Exactly solvable pieces for the spin-1/2 Heisenberg model on the pendant-spin lonsdaleite lattice, J = (1/2, 1/3, −1)

Spins 1/2 sit on the infinite lonsdaleite lattice with one extra site hanging from every site. Its 3D cell has eight sites (A1 to A4, B1 to B4), and A2(−1,0,0) is A2 shifted by (−1,0,0) cells. Each cell's twelve bonds form three symmetry classes:
class 1, J₁ = 1/2: A1–A2, A1–A2(−1,0,0), A1–A2(0,1,0), A3–A4, A3–A4(−1,0,0), A3–A4(0,1,0) (making sheets)
class 2, J₂ = 1/3: A1–A3, A2–A4(0,0,−1) (making dimers)
class 3, J₃ = −1: A1–B1, A2–B3, A3–B4, A4–B2 (to the pendant sites, making dimers)
H = Σ J Sᵢ·Sⱼ counts each bond once, with ħ = 1. Bound the ground-state energy per site, e.

Decimal bounds are rounded outwards (lower ones down, upper ones up). Gaps and percentages come from the printed numbers.

Let cₖ be the mean of ⟨S·S⟩ over class k. The classes have 3/4, 1/4 and 1/2 bonds per site, so e = (3/8)c₁ + (1/12)c₂ − (1/2)c₃. An operator inequality on a small piece, averaged over its symmetry copies, constrains c₁, c₂ and c₃ in any state. Minimizing e under such constraints gives a lower bound. A piece's sites are numbered as listed, and a sum of spins shares its letter with its quantum number.

Single bonds allow −3/4 ≤ c₁, c₂, c₃ ≤ 1/4, so e ≥ −15/32, with the optimum c = (−3/4, −3/4, 1/4).

Stars.
(a) On the three-arm star {A1, A2, A2(−1,0,0), A2(0,1,0)}, K = S₂+S₃+S₄ and T = S₁+K give S₁·K = (1/2)T(T+1) − (1/2)K(K+1) − 3/8, with minimum −5/4 at (K, T) = (3/2, 1) (next −3/4 at (1/2, 0), then 1/4 at (1/2, 1)). Its three bonds of class 1 give 3c₁ ≥ −5/4, which the last optimum's −9/4 violates.
(b) On the four-arm star {A1, A2, A3, A2(−1,0,0), A2(0,1,0)}, K = S₂+S₃+S₄+S₅ and T = S₁+K give S₁·K = (1/2)T(T+1) − (1/2)K(K+1) − 3/8, with minimum −3/2 at (K, T) = (2, 3/2) (next −1 at (1, 1/2), then 0 at (0, 1/2)). Its bonds 1–2, 1–4, 1–5 (class 1) and 1–3 (class 2) give 3c₁ + c₂ ≥ −3/2, which the last optimum's −3 violates.
By c₃ ≤ 1/4, (a) and (b), e = (1/2)(−c₃) + (1/24)(3c₁) + (1/12)(3c₁ + c₂) ≥ −1/8 − 5/96 − 1/8 = −29/96, now at c = (−5/12, −1/4, 1/4).

Trial states give upper bounds.
Put A2, A3, B3 and B4 down and A1, A4, B1 and B2 up in every cell. Then 6 of 6, 2 of 2 and 0 of 4 bonds are antiparallel, so c = (−1/4, −1/4, 1/4) and e ≤ −23/96 < −0.2395.
On each antiparallel bond, with i up and j down, now apply exp(−2iθ SˣᵢSʸⱼ), and write s = sin θ, u = cos θ. These gates commute, and a partner of spin S shortens a site's mean spin by u^(2S). Summing 2S over a site's partners gives m = 4 (A1, A2, A3, A4) and 0 (B1, B2, B3, B4). With g = uᵐ⁻¹, a gated bond's ⟨S·S⟩ is multiplied by gᵢgⱼ + s(gᵢ + gⱼ), and any other's by u^(2S) for each partner that its ends don't share:
  c₁ = −(1/4)u⁶ − (1/2)su³
  c₂ = −(1/4)u⁶ − (1/2)su³
  c₃ = (1/4)u⁴
At s = 0.18, c ≈ (−0.3121, −0.3121, 0.2341) and e ≤ −0.2600.

Each row keeps the pieces above it, except in the last column. Gaps run from the exact fractions above to the −0.2600 of the gated state, relative to its magnitude.
pieces added | inequalities kept for these pieces (the strongest for each left side) | e ≥ | gap | e ≥ from these and single bonds
single bonds | 6 | −0.4688 | 80% | −0.4688
stars | 11 | −0.3021 | 16% | −0.3021
Of the inequalities kept in all rows together, nine aren't printed above, as no bound in the table needs them.

So −0.3021 ≤ e ≤ −0.2600. The gated state leaves slack 0.0159 in c₃ ≤ 1/4, 0.3137 in (a) and 0.2516 in (b). Multiplied by 1/2, 1/24 and 1/12, that is 19%, 31% and 50% of the gap of 0.0421. With e ≤ −0.2600, the inequalities above force −0.417 ≤ c₁ ≤ −0.193; c₃ ≥ 0.165.

Varying J₂ alone needs no new inequality. The bound is then a broken line:
J₂ | optimal c | e ≥
0 to 1/2 | (−5/12, −1/4, 1/4) | −9/32 − (1/16)J₂
1/2 to 2 | (−1/4, −3/4, 1/4) | −7/32 − (3/16)J₂